Cutting an open chain of 8 sites into fragments: lower bounds in the Hubbard model

The eight sites have one orbital each, and the seven bonds are 1–2–…–8. The Hamiltonian is H = −t Σ hᵢⱼ + U Σ nᵢ↑nᵢ↓, where hᵢⱼ = Σσ (c†ᵢσ cⱼσ + h.c.) hops along a bond. Here t = 1 and U = 4, so energies are in units of t.

We bound E₀, the lowest energy of this finite lattice model with six electrons, using interacting pieces of at most four sites.

Bounds are rounded outwards (lower ones down, upper ones up). Gaps and percentages come from the printed numbers.

From above, the best determinant found, which breaks spin symmetry with |n↑ − n↓| up to 0.74, gives −4.840 and a Lanczos vector of spin 0 over 3136 determinants gives E₀ ≤ −5.930, with a hopping energy of −7.54. For a lower bound, put xᵢ = nᵢ − 1 and qᵢ = xᵢ²/2. Since Σxᵢ = −2, the on-site terms equal 4Σqᵢ − 4, and any multiple μ(Σxᵢ + 2) can be subtracted. If H is cut into pieces, E₀ is at least the sum of their lowest eigenvalues, each taken over all electron numbers N and spins S (Anderson's bound).

Start with the stars (a site and its neighbours). A piece that lies inside a larger one is dropped. Each term is shared equally among those of the six pieces that contain it. Here μ = −1.2, which leaves a constant of −1.6. Like pieces share a row.

piece | how many | N, S | energy ≥
−h₁₂ − 0.5h₂₃ + 4q₁ + 2q₂ + (4/3)q₃ + 1.2x₁ + 0.6x₂ + 0.4x₃ | 2 | 3, 1/2 | −1.171
−0.5(h₂₃ + h₃₄) + 2q₂ + (4/3)(q₃ + q₄) + 0.6x₂ + 0.4(x₃ + x₄) | 2 | 2, 0 | −0.751
−0.5(h₃₄ + h₄₅) + (4/3)(q₃ + q₄ + q₅) + 0.4(x₃ + x₄ + x₅) | 2 | 2, 0 | −0.817

So E₀ ≥ −1.6 − 2×1.171 − 2×0.751 − 2×0.817 = −7.078. The pieces' ground states disagree: ⟨h₂₃⟩ is 0.70 in {1, 2, 3} but 1.26 in {2, 3, 4} (the symmetry-averaged trial state has 1.05), and ⟨q₃⟩ is 0.042 in {1, 2, 3} but 0.225 in {3, 4, 5} (the trial state has 0.200). Moving a little of a term to the piece where it contributes the higher energy raises the sum.

The next table tunes the shares, then adds a free-electron piece that spans the whole graph (its minimum is −Σ|one-electron levels|), and then lets overlapping pieces trade terms Sᵢ·Sⱼ, xᵢxⱼ and longer hops that cancel in the sum. Each entry has its own tuned μ.

pieces | how many | sites in each | equal | tuned | free piece | trades | gap/hopping energy | seconds
bonds | 7 | 2 | −7.959 | −7.792 | −7.372 | −7.372 | 19% | 0.3
stars | 6 | 3 | −7.055 | −6.746 | −6.738 | −6.468 | 7.1% | 0.5
connected sets of four | 5 | 4 | −6.626 | −6.208 | −6.208 | −6.186 | 3.4% | 1.0

For the connected sets of four, the three steps remove 60%, 0% and 3% of the equal shares' gap.

Here is a whole certificate on the connected sets of four, with the shares from the column “trades” rounded. Here μ = −1.62, which leaves a constant of −0.76. One piece is left with no terms. Copies are images under the symmetry (1↔8, 2↔7, 3↔6, 4↔5). A piece's slack is its mean in the symmetry-averaged trial state less its bound.

piece | copies | N, S | energy ≥ | slack
−h₁₂ − 0.79h₂₃ − 0.16h₂₄ − 0.33h₃₄ + 4q₁ + 3.94q₂ + 2.5q₃ + 0.02q₄ + 1.62x₁ + 1.34x₂ + 0.58x₃ − 0.17x₄ − 0.07x₂x₃ − 0.36x₂x₄ − 0.39x₃x₄ − 0.3S₂·S₃ + 0.02S₂·S₄ − 0.15S₃·S₄ | 2 | 4, 0 | −1.359 | 0.033
−0.21h₂₃ + 0.16h₂₄ − 0.51h₃₄ + 0.07h₃₅ − 0.4h₄₅ + 0.06q₂ + 1.43q₃ + 2.21q₄ + 0.5q₅ + 0.28x₂ + 0.96x₃ + 1.16x₄ + 0.22x₅ + 0.07x₂x₃ + 0.36x₂x₄ + 0.31x₃x₄ − 0.09x₃x₅ − 0.19x₄x₅ + 0.3S₂·S₃ − 0.02S₂·S₄ + 0.09S₃·S₄ − 0.16S₃·S₅ − 0.01S₄·S₅ | 2 | 3, 1/2 | −1.115 | 0.063
−0.16(h₃₄ + h₅₆) − 0.07(h₃₅ + h₄₆) − 0.2h₄₅ + 0.07(q₃ + q₆) + 1.27(q₄ + q₅) + 0.08(x₃ + x₆) + 0.41(x₄ + x₅) + 0.08(x₃x₄ + x₅x₆) + 0.09(x₃x₅ + x₄x₆) + 0.38x₄x₅ + 0.06(S₃·S₄ + S₅·S₆) + 0.16(S₃·S₅ + S₄·S₆) + 0.02S₄·S₅ | 1 | 3, 1/2 | −0.492 | 0.078

So E₀ ≥ −0.76 − 2×1.359 − 2×1.115 − 0.492 = −6.200. The slacks of all copies add up to 0.270, which is this certificate's gap, and 47% of that lies in the piece on {2, 3, 4, 5} and its image. The best entry in the table of all the cuts gives −6.186 ≤ E₀ ≤ −5.930.